Six quantum particles joined as a network of 11 bonds: bounds from springs

Six distinguishable particles of mass 1, except that numbers 4 and 5 have mass 10, move in the three-dimensional continuum at zero total momentum. They are bonded along 12, 13, 14, 15, 23, 24, 25, 34, 35, 46, 56, and H = Σpᵢ²/2mᵢ + Σ_bonds v(r), with ħ = 1. Bound the ground-state energy E for v = −1/r and v = r.

Bounds are rounded outwards (lower ones down, upper ones up), and the constants in their formulas in the safe direction. Percentages come from the printed numbers.

If the kinetic energy is at least Σap², with each p conjugate to its bond, then E is at least the sum of the lowest levels e(a) of ap² + v. The naive split divides each particle's 1/2m equally among its bonds. Any springs kr²/2 on the bonds give a split that wastes nothing: if their ground state has ⟨r²⟩ = (3/2)D on a bond, then a = kD²/2 and p = Σₗ⟨rₗ·r⟩pₗ/⟨r²⟩ (optimized Hall–Post). In the tables D, a and e are rounded down in turn, and sums count each bond of a row. For k = 1 the normal modes' z = ω² solve (5z − 2)(z − 2)(5z − 12)(z − 5)² = 0, and are 0.400, 2, 2.40, 5, 5, so Σω = ΣD ≈ 8.068.
bonds | naive a | D | a
12, 13, 23 | 1/8 + 1/8 = 1/4 | 0.894427 | 0.399999
14, 15, 24, 25, 34, 35 | 1/8 + 1/80 = 11/80 | 0.629774 | 0.198307
46, 56 | 1/80 + 1/4 = 21/80 | 0.803036 | 0.322433

For v = −1/r, scaling gives e(a) = −0.25/a. The best springs obey k ∝ 1/D^(3/2), solved by iteration (0.05 s) and rounded.
bond | naive e | e at k = 1 | tuned k | D | a | e
12 (×3) | −1.0000 | −0.6251 | 0.53 | 1.0555 | 0.2952 | −0.8469
14 (×6) | −1.8182 | −1.2607 | 1 | 0.6893 | 0.2375 | −1.0527
46 (×2) | −0.9524 | −0.7754 | 0.47 | 1.1405 | 0.3056 | −0.8181
Summing over bonds gives E ≥ −15.8140 (naive), −10.9903 (k = 1) and −10.4931 (tuned k). Parabolas α + 0.815 kr²/2 that touch v lie above it, so envelope theory gives Σα + (3/2)Σω ≤ −13.9871 + 10.3301 × √0.815, and E ≤ −4.6613. A Gaussian with variances sD has ⟨H⟩ ≤ 2.5826/s − 9.5898/√s, so E ≤ −8.9022 at s = 0.29. Write it as exp(−ρ²/4s). Any function of this hyperradius ρ sees at most −0.68870∇² − 35.247/ρ in 15 dimensions, the operator that reproduces those terms, so E ≤ −9.2036. A sum of 50 Gaussians reaches −9.7251 (10 s).
Thus −10.4931 ≤ E ≤ −9.7251. Relative to the best upper bound, the three splits fall short by 63%, 13% and 7.9%, and the envelope misses by 52%. Tuning the springs closes 39% of the gap left at k = 1.

For v = r, scaling gives e(a) ≥ 2.3381 a^(1/3). The best springs obey k ∝ 1/√D, solved by iteration (0.05 s) and rounded.
bond | naive e | e at k = 1 | tuned k | D | a | e
12 (×3) | 1.472 | 1.72272 | 0.83 | 0.943858 | 0.369710 | 1.67809
14 (×6) | 1.206 | 1.36346 | 1 | 0.647581 | 0.209680 | 1.38904
46 (×2) | 1.497 | 1.60328 | 0.87 | 0.856517 | 0.319125 | 1.59777
Summing over bonds gives E ≥ 14.646 (naive), 16.55548 (k = 1) and 16.56405 (tuned k). Parabolas α + 1.02 kr²/2 that touch v lie above it, so envelope theory gives Σα + (3/2)Σω ≤ 5.840 + 11.590 × √1.02, and E ≤ 17.546. A Gaussian with variances sD has ⟨H⟩ ≤ 2.8973/s + 15.310 √s, so E ≤ 16.612 at s = 0.523. Functions of its hyperradius see at most −0.77262∇² + 4.0195 ρ in 15 dimensions, so E ≤ 16.600. A sum of 50 Gaussians reaches 16.584 (3.1 s).
Thus 16.56405 ≤ E ≤ 16.584. Relative to the best upper bound, the three splits fall short by 12%, 0.17% and 0.12%, and the envelope misses by 5.8%. Tuning the springs closes 30% of the gap left at k = 1.